Raising a lower bound for paired electrons, a few operators at a time: 6 electrons in 5 orbitals of nitromethane with its C–H7 bond stretched to 1.25 Å

Nitromethane (CH₃NO₂, SMILES C[N+](=O)[O-], with its heavy atoms numbered from the left), with its C–H7 bond stretched from 1.09 to 1.25 Å. Bond lengths in Å: C–N 1.47; C–H5 1.09. We keep 6 electrons in 5 localized RHF/6-31G orbitals, and freeze the other 26. Filled in the mean field: 1 = σ(C–N), 2 = σ(C–H5), 3 = p(O4). Empty: 4 = σ*(C–N), 5 = σ*(C–H5).

We keep only the states in which every orbital is empty or holds a pair (seniority zero), so that each orbital is a pseudospin. Let b_p remove the pair from orbital p, and n_p = b_p†b_p. Operators on different orbitals commute, b_p b_p = 0 and b_p b_p† = 1 − n_p. Then H = Σ ε_p n_p + Σ_(p<q) [V_pq n_p n_q + K_pq (b_p†b_q + b_q†b_p)], where ε is the energy of a pair, V the repulsion of two pairs and K the exchange integral. It is defined by these rounded values, in millihartree, and any others are zero.
ε1 = −5652, ε2 = −4598, ε3 = −4005, ε4 = −3689, ε5 = −2816
V12 = 1562, V13 = 1302, V14 = 2298, V15 = 1525, V23 = 839, V24 = 1722, V25 = 2217, V34 = 1195, V35 = 817, V45 = 1691
K12 = 15, K13 = 4, K14 = 164, K15 = 13, K24 = 26, K25 = 156, K34 = 11, K45 = 23

E₀ is the lowest energy of this H for 3 pairs. Leaving out states can only raise the energy, so a lower bound for this H is not one for the whole active space. ⟨H⟩ is linear in the moments, the expectation values of normal-ordered products. As H is real, we can take the state to be real, so that a product and its adjoint have the same moment. Minimizing ⟨H⟩ over all values of the moments that meet a chosen set of necessary conditions is a semidefinite program, and gives a lower bound (the moment or sum-of-squares hierarchy, or bootstrap).

The conditions that we impose are:
- Products of occupations have the moments of some probability distribution over determinants with 3 pairs. Any other moment has the box bounds ±0.5.
- The square O†O has ⟨O†O⟩ ≥ 0 for every real combination O of the operators in a chosen basis, so that their moment matrix ⟨A†B⟩ is positive semidefinite. The basis can hold products of b, b† and n on up to two orbitals. The matrix has a block for each change in the number of pairs: b (with nb), b† (with nb†), b†b (with 1, n and nn), bb and b†b†. A moment enters the program when it first appears in H or in a condition, so a larger basis can bring new unknowns. So we test a candidate on the known part of its matrix, leaving out the operators whose products with it are new moments.

This H is small enough to diagonalize, so we do that first. To make a trial state, we take the main kets of the exact lowest state, and optimize and round their amplitudes. This trial state, which we don't normalize, gives an upper bound. Its kets list the orbitals that hold a pair.
ψ = 500|1 2 3⟩ − 45|1 3 5⟩ − 40|2 3 4⟩ − 6|1 3 4⟩ + 4|3 4 5⟩ − 2|1 2 4⟩
Its energy is U ≈ −10579.562, and its correlation energy, counted from its first ket, is 28. The orbitals hold 1.99, 1.98, 2.00, 0.01 and 0.02 electrons. By the gap we mean U minus the lower bound, and by a gain or loss a rise or fall of the lower bound. We also use E₀ to judge our progress and decide when to stop.

We start with these operators in the basis:
Block b: b1, b2, b3, b4, b5
The bound is then −10594.89.

At each step we look for single operators or small groups that would rule out the current minimizer, and shortlist them, mainly by cheap estimates that use ψ. We try each candidate by solving again, and keep the one that raises the bound most per operator. Those that we show or work through are picked afterwards: the winner, and a sample that favours large gains and violations. Choices are made before rounding, and ties or very near ties are broken arbitrarily. Gains, losses and computed bounds follow from the rounded gaps, so a very small gain or loss shows as zero. Moments, matrix entries, weights and other diagnostics are each rounded from unrounded values, so they can disagree in the last digits, or show as zero when small. Numbers are computed in floating point unless they are called proved. Proved bounds are rounded outwards, and the windows between them come from the printed numbers, as do percentages. By the minimizer we mean the optimal moments, taken near their analytic centre if they aren't unique.

The dual solution is a certificate: it writes ⟨H⟩ as the bound plus nonnegative terms, such as weighted squares. A term's slack is its value in ψ, so the slacks add up to the gap and show where the bound, or ψ, falls short. In a tight certificate, an operator's square can therefore have a large weight only if the operator nearly annihilates ψ. A certificate's split into squares isn't unique, so squares that we quote in different places can come from different splits.

Step 1. The gap is 15.33. We try 24 candidates, and show 8.
Terms with most slack, taking at most one from each block: 24(0.5 + ⟨b1†b2⟩) has 11.9; 6.2(0.5 + ⟨b1†b3⟩) has 3.1.
(a) The minimizer has ⟨b1†b2⟩ = −0.5 (0.00 in ψ; coefficient 30 in ⟨H⟩, counting every term with this moment), ⟨n1⟩ = 1, ⟨n2⟩ = 0.99 and ⟨n1n2⟩ = 0.99. For O = b2 − 0.9 n1b2 + 0.4 b1,
⟨O†O⟩ = ⟨n2⟩ + 0.81⟨n1n2⟩ + 0.16⟨n1⟩ − 1.8⟨n1n2⟩ + 0.8⟨b1†b2⟩ = 0.99 + 0.80 + 0.16 − 1.78 − 0.40 = −0.23, against 0.18 in ψ.
Adding n1b2 would bring in the new moments ⟨n1b2†b3⟩, ⟨n1b2†b4⟩ and ⟨n1b2†b5⟩. It gains 10.05.
(b) For O = b1 − 0.9 n2b1 + 0.5 b2,
⟨O†O⟩ = ⟨n1⟩ + 0.81⟨n1n2⟩ + 0.25⟨n2⟩ − 1.8⟨n1n2⟩ + ⟨b1†b2⟩ = 1.00 + 0.80 + 0.25 − 1.78 − 0.50 = −0.23, against 0.27 in ψ.
Adding n2b1 would bring in the new moments ⟨n2b1†b3⟩, ⟨n2b1†b4⟩ and ⟨n2b1†b5⟩. It gains 9.02.
(c) The minimizer has ⟨b1†b3⟩ = −0.5 (0.00 in ψ; coefficient 8 in ⟨H⟩), ⟨n3⟩ = 1 and ⟨n1n3⟩ = 1. For O = n1b3† + n3b1†,
⟨O†O⟩ = [⟨n1⟩ − ⟨n1n3⟩] + [⟨n3⟩ − ⟨n1n3⟩] + 2⟨b1†b3⟩ = 0.00 + 0.00 − 1.00 = −1.00, against 0.01 in ψ.
Adding n1b3† and n3b1† would constrain ⟨b1†b3⟩, whose box-bound term has slack 3.1. They gain 3.10.
Gains from other candidates: n1, b1†b2 and n1n2 → 11.79; b1† and b2† → 11.79; b1† and n1b3† → 3.10; b3† and n3b1† → 3.10; n1b2† and n2b1† → 11.79.
We keep n1b2. To see why n1b2 and b2 go together, note that n1b2|1 2 3⟩ = b2|1 2 3⟩. So this ket of ψ is annihilated by n1b2 − b2. Its square averages to 0.006 in ψ, against 1.0 for n1b2 alone. The new certificate has n1b2 in the square of b2 − n1b2 + 0.08 b1, with weight 140.

Step 2. The gap is 5.28. We try 23 candidates.
The off-diagonal moments that lower the minimizer's energy most, relative to ψ, are ⟨b1†b3⟩ = −0.5 (0.00 in ψ; coefficient 8 in ⟨H⟩), ⟨b1†b2⟩ = −0.08 (0.00 in ψ; coefficient 30 in ⟨H⟩) and ⟨b1†b4⟩ = −0.0821 (−0.0795 in ψ; coefficient 328 in ⟨H⟩).
As a check, we then solve for each operator not yet in block b, with these gains: n1b3 → 2.52; n1b4 → 0.03; n1b5 → 0.00; n2b1 → 1.74; n2b3 → 0.32; n2b4 → 0.87; n2b5 → 0.00; n3b1 → 3.03; n3b2 → 0.14; n3b4 → 0.25; n3b5 → 0.12; n4b1 → 0.00; n4b2 → 1.24; n4b3 → 0.00; n4b5 → 0.00; n5b1 → 0.00; n5b2 → 0.00; n5b3 → 0.00; n5b4 → 0.00.
The best of these is also the best of our candidates. We keep n3b1. Note that n3b1|1 2 3⟩ = b1|1 2 3⟩. So this ket of ψ is annihilated by n3b1 − b1. Its square averages to less than 0.001 in ψ, against 1.0 for n3b1 alone. The new certificate has n3b1 in the square of b1 − n3b1 + …, with weight 291.

If a square averages to −v at the minimizer, forcing it up to zero should raise the bound by about kv²/2, where k is its stiffness. A new operator often gains more than that, since it allows other squares too. One extra solve gives the stiffness of every square: 1/k = gᵀ(∇²Φ)⁻¹g, where g is the gradient of that average with respect to the independent moments, and Φ = −μ Σ log det is the interior-point solver's barrier, summed over the blocks and scalar inequalities, at the central path's point with μ = gap/200. These estimates can be a poor guide, so we leave them out at steps where box bounds account for much of the gap, and out of a step's table, or its set of worked examples, if that has an estimate far above the gap. In tables, O combines the new operators, and perhaps some already in the basis, so that its square has a negative average at the minimizer.

Step 3. The gap is 2.253. We try 23 candidates, and show 7.
Terms with most slack: the square of b2 − 0.95 n1b2 + 0.7 b4 + 0.45 b5 + … with weight 143 has 2.0.
The minimizer has ⟨b2†b4⟩ = −0.008 (−0.012 in ψ; coefficient 52 in ⟨H⟩) and ⟨n1b2†b4⟩ = −0.015 (−0.012 in ψ; coefficient 0 in ⟨H⟩). For A = b1†b2† and B = b1†b4†,
⟨A†A⟩ = 1 − ⟨n1⟩ − ⟨n2⟩ + ⟨n1n2⟩ = 0
⟨A†B⟩ = ⟨b2†b4⟩ − ⟨n1b2†b4⟩ = 0.007, ⟨B†B⟩ = 1 − ⟨n1⟩ − ⟨n4⟩ + ⟨n1n4⟩ = 0
So O = A − B has ⟨O†O⟩ = −0.014, against 0.0001 in ψ.
Adding b1†b2† and b1†b4† would give the enlarged matrix the lowest eigenvalue −0.0073, whose eigenvector's square has stiffness 130000, which suggests a gain of 3.5, except that a gain can't exceed the gap. They gain 1.754.
Other candidates:
add | O | ⟨O†O⟩ | in ψ | gain
n2b1 | b2 − n1b2 − n2b1 + n3b1 | −0.16 | 0.016 | 1.773
b2†, n2b3† | b2† − n2b3† | −1.0 | 0.01 | 0.131
n1b2†, n2b1† | n1b2† + n2b1† | −0.16 | 0.016 | 1.771
n1b2†, n3b1† | n1b2† + n3b1† | −0.16 | 0.016 | 1.744
n2b1†, n3b2† | n2b1† + n3b2† | −0.16 | 0.016 | 1.747
n2b3†, n3b2† | n2b3† − n3b2† | −1.0 | 0.01 | 0.131
We keep n2b1. Note that n2b1|1 2 3⟩ = b1|1 2 3⟩. So this ket of ψ is annihilated by n2b1 − b1. Its square averages to 0.008 in ψ, against 1.0 for n2b1 alone. The new certificate has n2b1 in the square of b2 − n1b2 + 0.64 b1 − 0.57 n2b1 + …, with weight 21.

Step 4. The gap is 0.480. We try 24 candidates, and show 8.
Terms with most slack: the square of b4 − 0.75 n1b2 + 0.74 b2 + 0.54 b1 + … with weight 37 has 0.21; 0.21(0.5 − ⟨b2†b3⟩) has 0.10.
(a) The minimizer has ⟨b2†b3⟩ = 0.5 (0.00 in ψ; coefficient 0 in ⟨H⟩), ⟨n2⟩ = 0.99 and ⟨n2n3⟩ = 0.99. For O = b2† − n2b3†,
⟨O†O⟩ = [1 − ⟨n2⟩] + [⟨n2⟩ − ⟨n2n3⟩] − 2⟨b2†b3⟩ = 0.01 + 0.00 − 1.00 = −0.99, against 0.01 in ψ.
Adding b2† and n2b3† would give eigenvalue −0.49 and stiffness 9.3, so we expect 1.1, except that a gain can't exceed the gap. They gain 0.118.
(b) The minimizer has ⟨n1b2†b3⟩ = 0.49 (0.00 in ψ; coefficient 0 in ⟨H⟩), ⟨n1⟩ = 1.00, ⟨n1n2⟩ = 0.99 and ⟨n1n3⟩ = 1.00. For O = b2†b1 − b3†b1,
⟨O†O⟩ = [⟨n1⟩ − ⟨n1n2⟩] + [⟨n1⟩ − ⟨n1n3⟩] − 2⟨n1b2†b3⟩ = 0.01 + 0.00 − 0.98 = −0.97, against 0.01 in ψ.
Adding b2†b1 and b3†b1 would give eigenvalue −0.48 and stiffness 7.9, so we expect 0.91, except that a gain can't exceed the gap. They gain 0.113.
(c) The minimizer has ⟨n3⟩ = 1.00. For O = b2 − 0.9 n3b2 − 0.4 b3,
⟨O†O⟩ = ⟨n2⟩ + 0.81⟨n2n3⟩ + 0.16⟨n3⟩ − 1.8⟨n2n3⟩ − 0.8⟨b2†b3⟩ = 0.99 + 0.80 + 0.16 − 1.78 − 0.40 = −0.23, against 0.17 in ψ.
Adding n3b2 would bring in the new moments ⟨n3b2†b4⟩ and ⟨n3b2†b5⟩, and give eigenvalue −0.16 and stiffness 26, so we expect 0.33. It gains 0.118.
Gains from other candidates: n2b3 → 0.093; b2†, b3† and n2b3† → 0.118; b2† and n1b3† → 0.113; n1b2† and n1b3† → 0.113; n2b3† and n3b2† → 0.118.
We keep n3b2.

Step 5. The gap is 0.362. We try 25 candidates, and show 8.
(a) The minimizer has ⟨n3b1†b2⟩ = −0.0061 (0.001 in ψ; coefficient 0 in ⟨H⟩), ⟨n2⟩ = 0.989, ⟨n3⟩ = 0.9997, ⟨n4⟩ = 0.01, ⟨n1n3⟩ = 0.9962, ⟨b2†b4⟩ = −0.011 and ⟨n3b1†b4⟩ = −0.081. For O = n3b1† + 0.4 b2† + 0.1 b4†,
⟨O†O⟩ = [⟨n3⟩ − ⟨n1n3⟩] + 0.16[1 − ⟨n2⟩] + 0.01[1 − ⟨n4⟩] + 0.8⟨n3b1†b2⟩ + 0.2⟨n3b1†b4⟩ + 0.08⟨b2†b4⟩ = 0.0035 + 0.0018 + 0.0099 − 0.0049 − 0.0162 − 0.0009 = −0.0068, against 0.0015 in ψ.
Adding b2†, b4† and n3b1† would give eigenvalue −0.0060 and stiffness 38000, so we expect 0.68, except that a gain can't exceed the gap. They gain 0.203.
(b) The minimizer has ⟨b1†b2⟩ = −0.0062 (0.001 in ψ; coefficient 30 in ⟨H⟩), ⟨n1⟩ = 0.9965, ⟨n3n4⟩ = 0.01 and ⟨n3b2†b4⟩ = −0.011. For O = b1† + 0.4 b2† + 0.1 n3b4†,
⟨O†O⟩ = [1 − ⟨n1⟩] + 0.16[1 − ⟨n2⟩] + 0.01[⟨n3⟩ − ⟨n3n4⟩] + 0.8⟨b1†b2⟩ + 0.2⟨n3b1†b4⟩ + 0.08⟨n3b2†b4⟩ = 0.0035 + 0.0018 + 0.0099 − 0.0050 − 0.0162 − 0.0009 = −0.0069, against 0.0015 in ψ.
Adding b1†, b2† and n3b4† would give eigenvalue −0.0061 and stiffness 42000, so we expect 0.78, except that a gain can't exceed the gap. They gain 0.206.
Gains from other candidates: n1b3 → 0.054; n1b4 → 0.024; b1†, b4† and n1b2† → 0.205; b2†, n3b1† and n3b4† → 0.203; n1b3† and n3b1† → 0.054; b1†b2† and b2†b3† → 0.001.
We keep b1†, b2† and n3b4†. Note that b1†|2 3 4⟩ = n3b4†|1 2 3⟩. These kets have amplitudes −40 and 500 in ψ, so they cancel in b1† + 0.08 n3b4†. Its square averages to 0.000001 in ψ, against 0.0064 for b1† alone. The new certificate has n3b4† in the square of b1† + 0.09 b2† + 0.08 n3b4†, with weight 137.

Step 6. The gap is 0.156. We try 23 candidates, and show 5.
Terms with most slack: the square of b5 + 0.11 b4 + 0.09 b2 + 0.03 b1 + … with weight 1720 has 0.073; 123⟨n1n3n4⟩ has 0.017.
(a) The minimizer has ⟨b1†b3⟩ = −0.011 (0.000 in ψ; coefficient 8 in ⟨H⟩), ⟨n1⟩ = 0.993 and ⟨n3⟩ = 1.000. For O = b3† + 0.7 b1†,
⟨O†O⟩ = [1 − ⟨n3⟩] + 0.49[1 − ⟨n1⟩] + 1.4⟨b1†b3⟩ = 0.0000 + 0.0034 − 0.0154 = −0.0120, against 0.0036 in ψ.
Adding b3† would give eigenvalue −0.013 and stiffness 260, so we expect 0.022. It gains 0.047.
(b) The minimizer has ⟨b2†b3⟩ = 0.010 (0.000 in ψ; coefficient 0 in ⟨H⟩), ⟨n2⟩ = 0.992 and ⟨n2n3⟩ = 0.9919. For O = b2 − n3b2 − 0.7 b3 + 0.7 n2b3,
⟨O†O⟩ = ⟨n2⟩ + 1.49⟨n2n3⟩ + 0.49⟨n3⟩ − 2.98⟨n2n3⟩ − 1.4⟨b2†b3⟩ = 0.9920 + 1.4779 + 0.4900 − 2.9559 − 0.0140 = −0.0100, against 0.0040 in ψ.
Adding n2b3 would bring in the new moments ⟨n2b3†b4⟩ and ⟨n2b3†b5⟩, and give eigenvalue −0.0039 and stiffness 230, so we expect 0.002. It gains 0.002.
Gains from other candidates: b3†, n3b1† and n2b3† → 0.047; n1b3† → 0.037; n2b3† → 0.002.
We keep b3†. The new certificate has b3† in the square of b3† + 0.013 b1† + …, with weight 246, and its cross terms with b3† supply 6.4 of the coefficient 8 of ⟨b1†b3⟩ in ⟨H⟩.

Step 7. The gap is 0.109. We try 23 candidates, and show 9.
Slack in each block or other part of the certificate, leaving out any that rounds to zero: determinants 0.011, b 0.085, b† 0.013.
(a) The minimizer has ⟨n2b1†b5⟩ = −0.0063 (0.000 in ψ; coefficient 0 in ⟨H⟩), ⟨n1n2⟩ = 0.99 and ⟨n2n5⟩ = 0. For O = n2b5 + 0.006 n2b1,
⟨O†O⟩ = ⟨n2n5⟩ + 0.000036⟨n1n2⟩ + 0.012⟨n2b1†b5⟩ = 0.000000 + 0.000036 − 0.000076 = −0.000040, against 0.000035 in ψ.
Adding n2b5 would bring in the new moments ⟨n2n3b1†b5⟩, ⟨n2b3†b5⟩ and ⟨n2b4†b5⟩, and give eigenvalue −0.000066 and stiffness 7900000, so we expect 0.017. It gains 0.023.
(b) The minimizer has ⟨n3b1†b2⟩ = −0.0001 (0.0009 in ψ; coefficient 0 in ⟨H⟩) and ⟨b1†b5⟩ = −0.006 (0.000 in ψ; coefficient 26 in ⟨H⟩). For A = n3b2†, B = b1†, C = b4† and D = b5†,
⟨A†A⟩ = ⟨n3⟩ − ⟨n2n3⟩ = 0.0080
⟨A†B⟩ = ⟨n3b1†b2⟩ = −0.0001, ⟨B†B⟩ = 1 − ⟨n1⟩ = 0.0066
⟨A†C⟩ = ⟨n3b2†b4⟩ = −0.012, ⟨B†C⟩ = ⟨b1†b4⟩ = −0.080, ⟨C†C⟩ = 1 − ⟨n4⟩ = 0.99
⟨A†D⟩ = ⟨n3b2†b5⟩ = −0.089, ⟨B†D⟩ = ⟨b1†b5⟩ = −0.006, ⟨C†D⟩ = ⟨b4†b5⟩ = 0.00, ⟨D†D⟩ = 1 − ⟨n5⟩ = 0.99
So O = A + 0.9B + 0.1C + 0.1D has ⟨O†O⟩ = −0.0027, against 0.00036 in ψ.
Adding b4†, b5† and n3b2† would bring in the new moment ⟨n3b4†b5⟩, and give eigenvalue −0.0023 and stiffness 73000, so we expect 0.19, except that a gain can't exceed the gap. They gain 0.038, and separately they gain 0.001, 0.002 and 0.000.
(c) The minimizer has ⟨n1n4⟩ = 0.00002 and ⟨n1b2†b4⟩ = −0.0117. For O = n1b4 + 0.01 n1b2,
⟨O†O⟩ = ⟨n1n4⟩ + 0.0001⟨n1n2⟩ + 0.02⟨n1b2†b4⟩ = 0.000020 + 0.000099 − 0.000234 = −0.000115, against 0.000020 in ψ.
Adding n1b4 would bring in the new moments ⟨n1b3†b4⟩, ⟨n1b4†b5⟩ and ⟨n1n3b2†b4⟩, and give eigenvalue −0.00018 and stiffness 1100000, so we expect 0.018. It gains 0.011.
Gains from other candidates: b4†b2 and n1n4 → 0.011; n1b5 → 0.001; n3b5 → 0.000; b4†, b5† and n1b2† → 0.041; n3b5† → 0.002; b1b2 and b1b4 → 0.011.
We keep n2b5. The new certificate has n2b5 in the square of n2b5 − 0.16 b5 + …, with weight 1201.

With 9 operators added, the bound is −10579.648 and the gap is 0.086. We stop here, because little is left to gain in this way.

Gains from completing one block: b†b → 0.047; b → 0.029; b† → 0.047; bb → 0.015; b†b† → 0.019.
Putting every allowed operator into the basis would leave a gap of 0.039.

To see which of the first 6 choices still matter, we take each out of the final basis in turn:
operators | gain when added | loss if removed now
n1b2 | 10.05 | 0.000
n3b1 | 3.03 | 0.194
n2b1 | 1.773 | 0.023
n3b2 | 0.118 | 0.172
b1†, b2†, n3b4† | 0.206 | 0.252
b3† | 0.047 | 0.049

For a proof in whole numbers, we take the conditions that we chose, and leave out operators or split blocks wherever that loses little. We then search for whole numbers near their sum-of-squares certificate for 40⟨H⟩, by lattice reduction and simulated annealing, having found nothing good enough for 20⟨H⟩. Each Gram matrix Z below is given by its lower triangle. It is positive semidefinite, since in Gaussian elimination every pivot is positive, and so Σ Z_AB ⟨A†B⟩ ≥ 0.

n2b5: 156978
b4: 0 75258
b5: −69184 920 69390
b2: −6164 1040 6240 3574
n3b2: 0 −38 0 −3016 3031
b1: −277 6560 520 121 0 2880
n3b1: 0 −478 0 10 −10 −2341 2313
n2b1: 746 0 −469 −42 0 −14 −4 19
b3: 0 419 0 5 0 28 6 0 3
Pivots: 156978, 75258, 38888, 3001, 0.53, 2238, 16, 0.13, 0.51

b1†: 5877
b3†: 132 3150
b2†: 479 −5 62
n3b4†: 478 21 38 39
Pivots: 5877, 3147, 23, 0.05

Subtract the averages of all these from 40⟨H⟩. For example, these coefficients of 40⟨H⟩ split as follows:
⟨b1†b2⟩: 1200 = 242 (b) + 958 (b†)
⟨b1†b3⟩: 320 = 56 (b) + 264 (b†)
⟨b1†b4⟩: 13120 = 13120 (b)
⟨b1†b5⟩: 1040 = 1040 (b)
⟨b2†b4⟩: 2080 = 2080 (b)
⟨b2†b5⟩: 12480 = 12480 (b)
⟨b3†b4⟩: 880 = 838 (b) + 42 (b†)
⟨b4†b5⟩: 1840 = 1840 (b)
The part of the remainder that has only occupations is −9089 − 223083⟨n1⟩ − 187432⟨n2⟩ − 157092⟨n3⟩ − 222818⟨n4⟩ − 182030⟨n5⟩ + 62489⟨n1n2⟩ + 54449⟨n1n3⟩ + 91920⟨n1n4⟩ + 61000⟨n1n5⟩ + 36561⟨n2n3⟩ + 68880⟨n2n4⟩ + 70070⟨n2n5⟩ + 47839⟨n3n4⟩ + 32680⟨n3n5⟩ + 67640⟨n4n5⟩ + 8⟨n1n2n3⟩.
Its lowest values on determinants are −423189 on n1n2n3, −423165 on n1n3n5, −423151 on n2n3n4, −422870 on n3n4n5, −419133 on n1n2n4 and −417874 on n1n3n4.
Every other moment cancels.
So E₀ ≥ −423189/40. The computed bound was −10579.648, so this shorter proof gives up 0.077.

With the trial state, we have proved −10579.725 ≤ E₀ ≤ −10579.561, a window of 0.164, or 0.59% of ψ's correlation energy. Our earlier diagonalization gave E₀ ≈ −10579.601, so the lower bound is off by 0.124 and the upper by 0.040.